O(3) quantum rotors on the chain

Each site of the infinite chain has a unit vector n with 3 components, whose squared angular momentum L² has levels l(l + 1). A site has 2 neighbours.
H = ½ Σ L_i² − 3 Σ_⟨ij⟩ n_i·n_j.
Bound the ground-state energy per site, e.

Bounds are rounded outwards (lower ones down, upper ones up). Gaps come from the printed bounds.

Write the coupling as −3n·γn, where the matrix γ has 1/2 on bonds. Then −1 ≤ γ ≤ 1, and dropping L² gives e ≥ −3. Next give each bond the share |γ_ij| of its ends' kinetic energy. Its ground state is rotation invariant, and there it is |γ_ij| times the pendulum L² − 6 cos θ, with cos θ = n_i·n_j, which is tridiagonal on the zonal harmonics C_l, since cos θ C_l = ((l + 1)C_(l+1) + l C_(l−1))/(2l + 1). Its off-diagonal entries are negative, so putting any positive numbers in place of the C_l bounds it by the least ratio of a row's value to its C_l. Successive ratios C_l/C_(l−1) = 0.51, 0.285, 0.177, 0.136, 1, 1, … give at least −3.064. The shares add up to ½ per site, so e ≥ −1.532.

Completing a square gives L_i² ≥ div F_i − F_i² for any tangent field F_i. For a matrix B = b(γ), let F_i be the part of (Bn)_i tangent to the sphere, and s = n_i·(Bn)_i. Then L_i² ≥ 2(B_ii − s) + s² − (Bn)_i², and s² − 2s ≥ −1. What is left of H is a quadratic form in unit vectors, which its extreme eigenvalue bounds, so
e ≥ tr b − 1/2 − ½ max(b² + 6γ),
with the trace taken per site and the maximum over −1 ≤ γ ≤ 1. Closed walks give tr γ² = 2/2² = 1/2, tr γ⁴ = 6/2⁴ and tr γ⁶ = 20/2⁶, while tr γ = tr γ³ = tr γ⁵ = 0.
b = 2.04 − 1.47γ has tr b = 2.04 and b² + 6γ = 4.1616 + 0.0024γ + 2.1609γ² ≤ 6.325, so e ≥ −1.623.
b = 2.41 − 1.49γ − 0.51γ² has tr b = 2.155 and b² + 6γ = 5.8081 − 1.1818γ − 0.2381γ² + 1.5198γ³ + 0.2601γ⁴ ≤ 6.169, so e ≥ −1.430.
b = 2.47 − 1.21γ − 0.56γ² − 0.36γ³ has tr b = 2.19 and b² + 6γ = 6.1009 + 0.0226γ − 1.3023γ² − 0.4232γ³ + 1.1848γ⁴ + 0.4032γ⁵ + 0.1296γ⁶ ≤ 6.116, so e ≥ −1.368.
The spherical model's b = √(6.00362 − 6γ) has tr b ≥ 2.2072 by Gauss quadrature, so e ≥ −1.295.

From above, independent rotors with |ψ|² = exp(κ cos θ) have ⟨cos θ⟩ = m(κ) = coth κ − 1/κ and energy ¼κm − 3m². At κ = 4.3, m = 0.7678 and e ≤ −0.943. Let h = 6γn. The Jastrow state |ψ|² = exp(½β Σ n·h) has, by parts, the energy (¼β − ½)⟨n·h⟩. Take β = 0.74. Its bonds are independent, so ⟨n·h⟩ = 6m(2.22) ≥ 3.440, and e ≤ −1.083. If |ψ|² is the distribution of the directions of correlated Gaussian vectors, the bound is only −0.846.

The table collects the lower bounds, by the degree of b. Gaps to −1.083 are relative to the best trial state's |e|, 1.083.
method | e ≥ | gap | seconds
single bonds | −1.532 | 41% | –
degree 1 | −1.623 | 50% | 0.008
degree 2 | −1.430 | 32% | 0.009
degree 3 | −1.368 | 26% | 0.02
degree 5 | −1.324 | 22% | 0.02
degree 8 | −1.307 | 21% | 0.06
square root | −1.295 | 20% | 0.2
So −1.295 ≤ e ≤ −1.083. Second-order perturbation theory gives −(9)/6 ≈ −1.500, below the proved floor. Spin waves give −3 + 2.205 ≈ −0.80, above a trial state.

With N components, the coupling scaled as N(N − 1), and the better lower bound's gap relative to the size of the upper bound:
N | factor | e ≥ (bonds) | e ≥ (square root) | e ≤ | state | gap
2 | 1/3 | −0.536 | −0.489 | −0.372 | Jastrow | 31%
5 | 10/3 | −4.93 | −3.95 | −3.51 | Jastrow | 13%
9 | 12 | −17.32 | −13.44 | −12.37 | Jastrow | 8.6%
16 | 40 | −57.02 | −43.48 | −40.78 | Jastrow | 6.6%
32 | 496/3 | −233.70 | −176.40 | −170.06 | Gaussian | 3.7%